Two strictly correlated electrons in a power-law cloud with a super-Gaussian core

In continuous three-dimensional space, two electrons have a density ρ that is the sum of a part ∝ exp(−r³), holding 1.5, and a part ∝ (1 + r²/100)⁻⁴, holding 0.5. Pairs at distance d repel with w = 1/d. V is the least mean repulsion of any plan, a joint distribution of the two positions with density ρ.

Bounds on the repulsion are rounded outwards (lower ones down, upper ones up). Gaps come from the printed numbers.

The distance is at most r₁ + r₂, with equality on opposite sides of the centre. Its mean is therefore at most ∫rρ ≈ 1.5·0.8930 + 0.5·8.488 ≈ 5.584, and as w is falling and convex, V ≥ w(∫rρ) ≥ 0.179. Placing the second electron at −r₁ gives V ≤ ∫ρ/(4r) ≤ 0.530. Convexity also makes it best to match small radii with large ones, since swapping partners brings two distances closer together whenever one pair has both larger radii. With N(r) the mean number within r, the optimal plan has N(r₁) = t and N(r₂) = 2 − t, for t uniform in (0, 1). The two radii meet at r = 1.03.

To bound its energy, cut t into K equal slices. Since w is convex, a pair's mean repulsion in a slice is at least w at its mean distance (Jensen), and at most the chord of w there, drawn across all distances that the positions' ranges allow (w at the least, if they are unbounded). For K = 5, with the chords from unrounded radii:
t | inner radius | outer radius | mean distance | repulsion ≥ | ≤
0 to 0.2 | 0 to 0.523 | 8.48 to ∞ | 0.388 + 13.2 | 0.073 | 0.118
0.2 to 0.4 | 0.523 to 0.677 | 4.50 to 8.48 | 0.604 + 6.43 | 0.142 | 0.156
0.4 to 0.6 | 0.677 to 0.799 | 1.39 to 4.50 | 0.739 + 2.38 | 0.320 | 0.389
0.6 to 0.8 | 0.799 to 0.913 | 1.17 to 1.39 | 0.8560 + 1.266 | 0.471 | 0.475
0.8 to 1 | 0.913 to 1.03 | 1.03 to 1.17 | 0.9708 + 1.097 | 0.483 | 0.486

Averaging over the slices, with the last upper bound standing for V in gap/V:
K | V ≥ | V ≤ | gap/V | time
1 | 0.179 | 0.971 | 258% | <0.01 s
2 | 0.289 | 0.535 | 80% | <0.01 s
5 | 0.2978 | 0.3248 | 8.8% | 0.01 s
20 | 0.30602 | 0.30861 | 0.84% | 0.03 s
100 | 0.306676 | 0.306858 | 0.059% | 0.2 s
500 | 0.3067133 | 0.3067304 | 0.0056% | 0.7 s

The dual certificate is the Kantorovich potential u, with u′(r) = w′(r + f), where f is the partner's radius, and u(∞) = 0. Then u(r₁) + u(r₂) − w(d) is greatest on the plan, where it equals 0.634, so V = ∫ρu − 0.634. Uncertified values:
r | N(r) | f | w(r + f) | u(r) | u(f)
0.19 | 0.010 | 22.7 | 0.044 | 0.634 | 0.044
0.32 | 0.048 | 14.9 | 0.066 | 0.633 | 0.066
0.47 | 0.148 | 9.87 | 0.097 | 0.632 | 0.098
0.61 | 0.305 | 6.30 | 0.145 | 0.630 | 0.148
0.71 | 0.452 | 3.31 | 0.249 | 0.627 | 0.256
0.8 | 0.602 | 1.383 | 0.458 | 0.612 | 0.480
0.88 | 0.742 | 1.22 | 0.476 | 0.594 | 0.516
0.97 | 0.899 | 1.096 | 0.484 | 0.574 | 0.544
1.1 | 1.106 | 0.967 | 0.484 | 0.543 | 0.574
1.3 | 1.337 | 0.835 | 0.468 | 0.498 | 0.605
4.5 | 1.600 | 0.677 | 0.193 | 0.199 | 0.628
9.8 | 1.850 | 0.473 | 0.097 | 0.099 | 0.632